Casimir bounds for a Heisenberg magnet on a graph of eight sites and 13 bonds

Site i has spin sᵢ and spin vector Sᵢ (ħ = 1). Enclose the lowest eigenvalue E₀ of
  (a) H = 2S₁·S₂ + 3S₁·S₃ + 2S₂·S₃ + 2S₂·S₄ + 3S₃·S₄ + 2S₃·S₅ + 2S₄·S₅ + 3S₄·S₆ + 3S₄·S₇ + 3S₅·S₇ + 3S₅·S₈ + 2S₆·S₇ + 2S₇·S₈, with all spins 1/2
  (b) H = S₁·S₂ + S₁·S₃ + S₂·S₃ + S₂·S₄ + S₃·S₄ + 3S₃·S₅ + S₄·S₅ + S₄·S₆ + 3S₄·S₇ + S₅·S₇ + S₅·S₈ + S₆·S₇ + S₇·S₈, with all spins 1/2

Bounds are rounded outwards (lower ones down, upper ones up). Percentages come from the rounded numbers as printed.

(a) Giving each term its own lowest eigenvalue, E₀ ≥ −24. Larger blocks can do better, and the addition of angular momenta solves some of them.

If the spins of two groups of sites add up to p ≥ q, the scalar product of their spin vectors is at least −q(p + 1). Allowing stars (a site with some of its neighbours), write H as the sum of the left sides in
  (3/2)S₁·(S₂ + S₃) ≥ −(3/2)·(1/2)·2 = −3/2
  (1/2)S₂·(S₁ + S₃) ≥ −(1/2)·(1/2)·2 = −1/2
  (1/2)S₃·(S₁ + S₂) ≥ −1/2
  S₃·(S₁ + S₂ + S₄ + S₅) ≥ −(1/2)·3 = −3/2
  2S₄·(S₂ + S₃ + S₅ + S₆ + S₇) ≥ −2·(1/2)·(7/2) = −7/2
  S₅·(S₇ + S₈) ≥ −(1/2)·2 = −1
  S₅·(S₃ + S₇ + S₈) ≥ −(1/2)·(5/2) = −5/4
  S₆·(S₄ + S₇) ≥ −1
  S₇·(S₄ + S₅ + S₆ + S₈) ≥ −3/2
  S₈·(S₅ + S₇) ≥ −1
The shared terms add up: 3/2 + 1/2 = 2 for S₁·S₂; 3/2 + 1/2 + 1 = 3 for S₁·S₃; 1/2 + 1/2 + 1 = 2 for S₂·S₃; 1 + 2 = 3 for S₃·S₄; 1 + 1 = 2 for S₃·S₅, S₆·S₇, S₇·S₈; 2 + 1 = 3 for S₄·S₆, S₄·S₇; 1 + 1 + 1 = 3 for S₅·S₇, S₅·S₈. So E₀ ≥ −53/4 = −13.25.

Over all pairs of a group with total spin S, Σ Sᵢ·Sⱼ = [S(S+1) − Σ sᵢ(sᵢ+1)]/2. Allowing fully connected groups, write H as the sum of the left sides in
  S₃·(S₁ + S₄ + S₅) ≥ −5/4
  S₄·(S₂ + S₃) ≥ −1
  S₄·(S₂ + S₃ + S₅ + S₆ + S₇) ≥ −(1/2)·(7/2) = −7/4
  S₅·(S₃ + S₄ + S₇ + S₈) ≥ −3/2
  2[S₁·S₂ + S₁·S₃ + S₂·S₃] ≥ 2(3/4 − 3·(3/4))/2 = −3/2
  2[S₄·S₆ + S₄·S₇ + S₆·S₇] ≥ −3/2
  2[S₅·S₇ + S₅·S₈ + S₇·S₈] ≥ −3/2
Here 1 + 2 = 3 for S₁·S₃, S₄·S₆, S₄·S₇, S₅·S₇, S₅·S₈; 1 + 1 + 1 = 3 for S₃·S₄; 1 + 1 = 2 for S₃·S₅, S₂·S₄, S₄·S₅. So E₀ ≥ −10. Allowing bipartite blocks (two groups with every bond between them) gains nothing.

For an upper bound, take the state with
  S₁ + S₄ (spin 1) and S₂ + S₃ (spin 1) coupled to spin 0, with scalar product −2
  the singlets S₅·S₈ = S₆·S₇ = −3/4
In a group of sites at its largest spin p, Sᵢ acts as sᵢ/p times the group's spin, and an inner bond gives sᵢsⱼ. A bond between separate factors of the state gives ⟨Sᵢᶻ⟩⟨Sⱼᶻ⟩. This gives ⟨H⟩ = 2·(−1/2) + 3·(−1/2) + 2·(1/4) + 2·(−1/2) + 3·(−1/2) + 3·(−3/4) + 2·(−3/4) = −33/4 = −8.25.

Hence −10 ≤ E₀ ≤ −8.25, a gap of 21% of the trial energy's depth below the spectrum's mean (at 0). Numerically (uncertified) E₀ ≈ −8.4799, so the lower bound has 87% of the slack.

(b) Term by term, E₀ ≥ −51/4.

Allowing stars, write H as the sum of the left sides in
  S₁·S₂ ≥ −(1/2)·(3/2) = −3/4
  S₃·S₅ ≥ −3/4
  S₄·S₇ ≥ −3/4
  S₃·(S₁ + S₂ + S₅) ≥ −5/4
  S₄·(S₂ + S₃ + S₅ + S₆ + S₇) ≥ −7/4
  S₅·(S₃ + S₈) ≥ −1
  S₇·(S₄ + S₅ + S₆ + S₈) ≥ −3/2
Here 1 + 1 + 1 = 3 for S₃·S₅, S₄·S₇. So E₀ ≥ −31/4 = −7.75.

Allowing fully connected groups, write H as the sum of the left sides in
  S₃·S₅ ≥ −3/4
  S₄·(S₂ + S₇) ≥ −1
  S₅·(S₃ + S₇ + S₈) ≥ −5/4
  S₇·(S₄ + S₈) ≥ −1
  S₁·S₂ + S₁·S₃ + S₂·S₃ ≥ (3/4 − 3·(3/4))/2 = −3/4
  S₃·S₄ + S₃·S₅ + S₄·S₅ ≥ −3/4
  S₄·S₆ + S₄·S₇ + S₆·S₇ ≥ −3/4
Here 1 + 1 + 1 = 3 for S₃·S₅, S₄·S₇. So E₀ ≥ −25/4 = −6.25. Allowing bipartite blocks gains nothing.

For an upper bound, take a + 3b, where a = (1,2)(3,5)(4,6)(7,8), b = (1,2)(3,5)(4,7)(6,8) are products of singlets (↑↓ − ↓↑)/√2. Between two of them, Sᵢ·Sⱼ is −3/4 or 3/4 times the overlap if their bonds link i to j in an odd or even number of steps, and otherwise 0. So
  ⟨a|H|a⟩ = (3/4)(−1 − 3 − 1 − 1) = −9/2
  ⟨a|b⟩ = 1/2, ⟨a|H|b⟩ = (3/8)(−1 − 3 − 1 − 3 + 1 − 1) = −3
  ⟨b|H|b⟩ = (3/4)(−1 − 3 − 3) = −21/4
and ⟨H⟩ = [−9/2 + 6·(−3) + 9·(−21/4)]/[1 + 6·(1/2) + 9] = −279/52 ≤ −5.3653.

Hence −6.25 ≤ E₀ ≤ −5.3653, a gap of 16% of the trial energy's depth below the spectrum's mean (at 0). Numerically E₀ ≈ −5.5037, so the lower bound has 84% of the slack.